Inner projections for two electrons on a 4-sphere

Two electrons on the surface of a 4-sphere in ℝ⁵ have H = −½(∇₁² + ∇₂²) + V, with V = 1/r along the chord r, for unit radius. For a radius of 1 bohr the energy is E hartree. E is the second level of symmetry ³D°, whose states are functions of r times (x₁y₂ − x₂y₁)(z₁ + z₂) + (x₁z₂ − x₂z₁)(y₁ + y₂).

Bounds are rounded outwards (lower ones down, upper ones up). Gaps come from the printed numbers.

Write the state as f(r) times the free state with orbital momenta 1 and 2. On f, H = 7 + K + V, and means ⟨…⟩ have the weight r⁵(4 − r²)³ on [0, 2]. Here Krᵏ = ¼k(k + 12) rᵏ − k(k + 4) rᵏ⁻², so Kr = −5/r + (13/4)r and Kr² = −12 + 7r². Its levels are 0, 7, 16, 27, … ⟨Krᵏ⟩ = 0 and ⟨r⟩ = 1280/1001 give ⟨r⁻¹⟩ = 64/77, ⟨r²⟩ = 12/7, ⟨r³⟩ = 1024/429, ⟨r⁴⟩ = 24/7 and ⟨r⁵⟩ = 12288/2431.

Schwarz's inequality gives V ≥ |g⟩⟨g|/⟨g²/V⟩ for any g. Choosing g = (K − ε)f makes this weaker repulsion solvable: it lifts as many of K's levels above ε as the quadratic form G = ⟨fg⟩ + ⟨g²/V⟩ has negative directions. Try f = 1 − (7/12)r², with Kf = 7 − (49/12)r² and 1/V = r:
⟨f²⟩ = ⟨1 − (7/6)r² + (49/144)r⁴⟩ = 1 − 2 + 7/6 = 1/6
⟨rf²⟩ = ⟨r − (7/6)r³ + (49/144)r⁵⟩ = 1280/1001 − 3584/1287 + 12544/7293 = 32768/153153.
So G = (32768/153153)(ε − 7)² − (1/6)(ε − 7), negative from 7.000 to 7.779. Hence E − 7 ≥ 7.778.

At ε = 7.9, one of two levels must be lifted:
f = 1 + 0.3788r − 0.8576r²
g = −1.894/r + 2.3912 − 1.76142r + 0.77184r²
⟨fg⟩ ≈ −0.2196025
⟨g²/V⟩ ≈ 0.2195859.
G ≈ −0.0000166 < 0, so E − 7 ≥ 7.9. Bazley's projection on 2, 3, 4, 8 and 16 of K's eigenfunctions gives 7.822, 7.883, 7.8967, 7.90380 and 7.904336.

Building f from the first n of 1, r, r², …, with Rayleigh–Ritz in the same, encloses E − 7. Gaps are relative to V's shift of this level, about 0.904.
n | lower | upper | gap | time
3 | 7.9000 | 7.9047 | 0.52% | 10 ms
4 | 7.904341 | 7.904369 | 0.0031% | 20 ms
6 | 7.9043678914 | 7.9043678994 | 8.8×10⁻⁷% | 20 ms
So 14.9043678914 ≤ E ≤ 14.9043678994.